Two-sided bounds for a Dirac particle in a hollow Gaussian well

In the continuum in two dimensions (ħ = c = 1, unit mass), the radial Dirac equations are G′ + κG/r = (1 + E − V)F and F′ − κF/r = (1 − E + V)G, with V = −0.1r²e^(−0.08r²). Bound the lowest level above −1 for κ = −1/2, κ = −3/2 and κ = 1/2. Errors are relative to the binding energy 1 − E.

Bounds are rounded outwards (lower ones down, upper ones up). Errors come from the printed numbers.

Eliminating F shows that Q = ∫[(G′ + κG/r)²/(1 + E − V) + (1 − E + V)G²] dr vanishes on an eigenfunction. Its denominator is positive for E > −1, as V ≤ 0. Completing the square with any guess y(r) for −F/G gives Q ≥ ∫(1 + y²)(L − E)G² dr, where L = V + (1 − y² + y′ − 2κy/r)/(1 + y²). So E ≥ inf L. Since Q falls as E rises, any G with Q < 0 at a trial energy under 1 puts a level below it (Talman's minimax). Averages are taken in G². From a simple start, and with coefficients from convex optimization, each step adds the term that does best and can be rounded and proved in interval arithmetic, with near ties going to the shorter formula. A few of the others, picked by rank, are compared with it, using unrounded and uncertified optima. The tables give L at a few radii, the lower bound's error, and the time to round and prove it. Errors are measured from the middle of a validated node count's interval.

Take κ = −1/2.
1. With y = 0.07, L = V + (0.9951 + 0.07/r)/1.0049 ≥ 0.549, tightest at r ≈ 3.6.
2. Adding r e^(−0.5r) removes 62% of the error. That gain would be 72% as large with r/(4 + r²) and 8.0% with r/(25 + r²). With y = 0.47 − 0.7r e^(−0.5r), y′ + y/r = 0.47/r + 0.35(r − 4)e^(−0.5r) and L ≥ 0.638, tightest at r ≈ 3.3 and ∞.
3. Adding r e^(−0.2r) removes 70% of the error. That gain would be 88% as large with r/(25 + r²) and 8.3% with r/(5 + r). With y = 0.34 − 0.83r e^(−0.5r) + 0.13r e^(−0.2r), y′ + y/r = 0.34/r + 0.415(r − 4)e^(−0.5r) + 0.026(10 − r)e^(−0.2r) and L ≥ 0.676, tightest at r ≈ 0.87 and 3.7.
4. Adding r/(25 + r²) removes 81% of the error. That gain would be 97% as large with r e^(−r) and 5.5% with r/(10 + r). With y = 0.13 − 0.9r e^(−0.5r) + 1.1r e^(−0.2r) − 15.262r/(25 + r²), y′ + y/r = 0.13/r + 0.45(r − 4)e^(−0.5r) + 0.22(10 − r)e^(−0.2r) − 763.1/(25 + r²)² and L ≥ 0.689, tightest at r ≈ 0.74, 2.6 and 4.7.
A node count gives 0.69202 < E < 0.69203.
step | L(0.7) | L(2.3) | L(3.6) | L(5) | L(7) | error | time
1 | 1.043 | 0.674 | 0.550 | 0.666 | 0.903 | 46% | 10 ms
2 | 0.782 | 0.666 | 0.642 | 0.716 | 0.804 | 18% | 70 ms
3 | 0.684 | 0.693 | 0.677 | 0.696 | 0.732 | 5.2% | 0.1 s
4 | 0.6893 | 0.6900 | 0.6906 | 0.6893 | 0.7046 | 0.98% | 0.3 s
G = √r e^(−0.25r) has ⟨V⟩ ≈ −0.25746 and ⟨0.25²/(1.774 − V)⟩ ≈ 0.03096, whose sum is below −0.226, so E ≤ 0.774 (27%). G = r² e^(−0.65r) has ⟨V⟩ ≈ −0.33633 and ⟨(1.5/r − 0.65)²/(1.719 − V)⟩ ≈ 0.05498, whose sum is below −0.281, so E ≤ 0.719 (8.8%). The Schrödinger equation gives about 0.691309, rest mass included, which only the node count excludes.

Take κ = −3/2.
1. With y = 0.2, L = V + (0.96 + 0.6/r)/1.04 ≥ 0.62, tightest at r ≈ 3.8.
2. Adding r e^(−0.5r) removes 47% of the error. That gain would be 81% as large with r/(1 + r²). With y = 0.43 − 0.5r e^(−0.5r), y′ + 3y/r = 1.29/r + (0.25r − 2)e^(−0.5r) and L ≥ 0.679, tightest at r ≈ 3.5.
3. Adding r e^(−0.2r) removes 81% of the error. That gain would be 90% as large with r/√(400 + r²). With y = 0.3 − 0.74r e^(−0.5r) + 0.168r e^(−0.2r), y′ + 3y/r = 0.9/r + 0.37(r − 8)e^(−0.5r) + 0.0336(20 − r)e^(−0.2r) and L ≥ 0.732, tightest at r ≈ 1.4, 4.2 and 11.
A node count gives 0.74479 < E < 0.74480.
step | L(1) | L(2.8) | L(4) | L(5.4) | L(8) | error | time
1 | 1.408 | 0.710 | 0.622 | 0.747 | 0.957 | 49% | 10 ms
2 | 1.101 | 0.706 | 0.688 | 0.785 | 0.879 | 26% | 70 ms
3 | 0.759 | 0.751 | 0.733 | 0.751 | 0.768 | 5.0% | 0.1 s
G = r^(3/2) e^(−0.44r) has ⟨V⟩ ≈ −0.29566 and ⟨0.44²/(1.798 − V)⟩ ≈ 0.09295, whose sum is below −0.202, so E ≤ 0.798 (21%). G = r^(3/2) e^(−0.0545r²) has ⟨V⟩ = −2376200/6751269 ≈ −0.351963 and ⟨(0.109r)²/(1.7544 − V)⟩ ≈ 0.106344, whose sum is below −0.2456, so E ≤ 0.7544 (3.8%).

Take κ = 1/2.
1. With y = −1.2/r + 0.25, y′ − y/r = 2.4/r² − 0.25/r and L ≥ 0.636, tightest at r ≈ 3.9.
2. Adding e^(−0.5r) removes 57% of the error. That gain would be 85% as large with r e^(−r). The term 1/r drops out. With y = 0.24 − 2.07e^(−0.5r), y′ − y/r = −0.24/r + 1.035(2 + r)e^(−0.5r)/r and L ≥ 0.699, tightest at r ≈ 1.0 and 4.2.
3. Adding r e^(−0.5r) removes 60% of the error. That gain would be 94% as large with e^(−r). With y = 0.38 − 1.7e^(−0.5r) − 0.37r e^(−0.5r), y′ − y/r = −0.38/r + 0.85(2 + r)e^(−0.5r)/r + 0.185r e^(−0.5r) and L ≥ 0.727, tightest at r ≈ 1.5 and 4.1.
A node count gives 0.7459 < E < 0.7460.
step | L(1) | L(2.7) | L(4) | L(5.4) | L(8) | error | time
1 | 1.089 | 0.748 | 0.637 | 0.752 | 0.948 | 43% | 50 ms
2 | 0.701 | 0.779 | 0.702 | 0.747 | 0.877 | 18% | 0.2 s
3 | 0.764 | 0.745 | 0.727 | 0.757 | 0.801 | 7.5% | 0.2 s
G = r^(3/2) e^(−0.43r) has ⟨V⟩ ≈ −0.29127 and ⟨(2/r − 0.43)²/(1.805 − V)⟩ ≈ 0.09531, whose sum is below −0.195, so E ≤ 0.805 (23%). G = r^(3/2) e^(−0.0514r²) has ⟨V⟩ ≈ −0.34601 and ⟨(2/r − 0.1028r)²/(1.759 − V)⟩ ≈ 0.10464, whose sum is below −0.241, so E ≤ 0.759 (5.1%).

Without the node counts, the best bounds above put E(−3/2) − E(−1/2) between 0.013 and 0.066, and E(1/2) − E(−3/2) between −0.028 and 0.027, which leaves the sign of this spin–orbit splitting open.